Hydrogen in a hard sphere with a square-planar field and a magnetic field

In atomic units and without spin, H = ½(p + A)² − 1/r + 0.04(x⁴ − 6x²y² + y⁴), with A = 0.45(−y, x, 0), in the continuum ball r < 3, with ψ = 0 at its wall. Enclose E, the lowest level with L_z ≡ 0 mod 4 and even parity in z. Levels are counted within that sector.

Bounds are rounded outwards (lower ones and floors down, upper ones up). Gaps come from the printed numbers.

Split off U = 0.04(x⁴ − 6x²y² + y⁴) + 0.10125(x² + y²), which is at least −3.24 in the ball. The rest, including 0.45L_z, separates, and local energies bound its first levels:
level | orbital (m) | at least | with U = −3.24
1 | 1s | −0.424 | −3.664
2 | 2s | 1.111 | −2.129
3 | 3d (0) | 1.292 | −1.948
4 | 5g (−4) | 1.437 | −1.803
5 | 5g (0) | 3.237 | −0.003
6 | 3s | 3.734 | 0.494
7 | 7i (−4) | 3.889 | 0.649
8 | 4d (0) | 3.909 | 0.669
9 | 5g (4) | 5.037 | 1.797
10 | 9l (−8) | 5.057 | 1.817
11 | 6g (−4) | 5.228 | 1.988
12 | 7i (0) | 5.689 | 2.449

Try f = (3 − r)Y(0, 0), where Y(ℓ, m) are normalized spherical harmonics with Condon–Shortley signs.
  (x⁴ − 6x²y² + y⁴)Y(0, 0) = r⁴[(4√70/105)Y(4, 4) + (4√70/105)Y(4, −4)], and ⟨r⁴⟩ = 135/14.
  (x² + y²)Y(0, 0) = r²[(2/3)Y(0, 0) − (2√5/15)Y(2, 0)], and ⟨r²⟩ = 18/7.
With ⟨½p²⟩ = 5/9 and ⟨1/r⟩ = 5/6, ⟨H⟩ ≈ 5/9 − 5/6 + 0.17357, so E ≤ −0.104, and the variance is 0.4868. Temple's bound E ≥ ⟨H⟩ − variance/(ρ − ⟨H⟩) needs a floor ρ under level 2 but above ⟨H⟩, and −2.129 is too low.

To raise it, replace U by sU − 3.24(1 − s), so that every level rises with s. A floor ρ for one level then stays valid at larger s. There, each negative root of (H − ρ)v = μ(H − ρ)²v in a basis gives a floor ρ + 1/μ for one of the levels below (Lehmann). With 144 polynomials, and each s chosen beforehand from their Ritz values:
s | floor used | new floors, from level 1 | seconds, given the matrices
0.1 | 2.449 for level 12 | −3.330, −1.786, −1.608, −1.433, 0.343, 0.838, 1.000, 1.019, 2.164, 2.183, 2.353 | 0.009
0.4 | 2.164 for level 9 | −2.327, −0.775, −0.607, −0.305, 1.371, 1.859, 2.009, 2.107 | 0.008
0.5 | 1.859 for level 6 | −1.993, −0.442, −0.277, 0.072, 1.711 | 0.009
0.9 | 1.711 for level 5 | −0.661, 0.881, 1.038, 1.569 | 0.009
1 | 1.569 for level 4 | −0.328, 1.209, 1.365 | 0.01
With ρ = 1.209 as the floor for level 2, the single function f gives E ≥ −0.1042 − 0.4868/1.313 ≥ −0.48. Two orthogonal functions, each normalized, do better:
function | row of H | row of H² | coefficient
(3 − r)Y(0, 0) | −0.104, 0.556 | 0.498, 0.939 | 5
(3 − r)(r − 3/2)Y(0, 0) | 0.556, 1.369 | 0.939, 4.202 | −1
That mixture has ⟨H⟩ ≈ −6.791/26 ≈ −0.261, ⟨H²⟩ ≈ 7.262/26 ≈ 0.279 and variance 0.211, so −0.41 ≤ E ≤ −0.26.

Lehmann's lower bound is Temple's for the best mixture. Here it and Ritz's upper bound use polynomials in r, x, y and z that vanish at the wall, and Δ ≈ 1.54 is the distance to level 2.
degree | functions | Lehmann from 1.209 | Ritz | gap/Δ | seconds, given the matrices
1 | 1 | −0.48 | −0.10 | 0.25 | 0.007
2 | 2 | −0.41 | −0.29 | 0.078 | 0.005
3 | 4 | −0.331 | −0.320 | 0.0071 | 0.003
4 | 6 | −0.3296 | −0.3217 | 0.0051 | 0.005
5 | 11 | −0.3288 | −0.3262 | 0.0017 | 0.005
7 | 24 | −0.32783 | −0.32769 | 9.1e-5 | 0.004
9 | 45 | −0.327799 | −0.327759 | 2.6e-5 | 0.006
11 | 76 | −0.3277893 | −0.3277871 | 1.4e-6 | 0.008
14 | 144 | −0.32778806 | −0.32778772 | 2.2e-7 | 0.02
The first floor, −2.129, is below E itself.

The best function has ⟨x⁴ − 6x²y² + y⁴⟩ ≈ −0.318 (f has 0) and ⟨x² + y²⟩ ≈ 0.973 (f has 1.71), and its largest weights are 0.9968 on Y(0, 0), 0.0021 on Y(4, −4), 7.2e-4 on Y(2, 0), 2.9e-4 on Y(4, 4) and 1.4e-5 on Y(8, −8) (uncertified).

Scaling the applied fields:
factor | steps in s | level 2's floor before | after | lower | upper
0.1 | 1 | 0.787 | 1.113 | −0.42295 | −0.42294
0.3 | 1 | 0.139 | 1.124 | −0.41481 | −0.41480
0.7 | 4 | −1.157 | 1.059 | −0.37536 | −0.37535
1 | 5 | −2.129 | 1.209 | −0.32779 | −0.32778
At factor 1.3 no bound was found.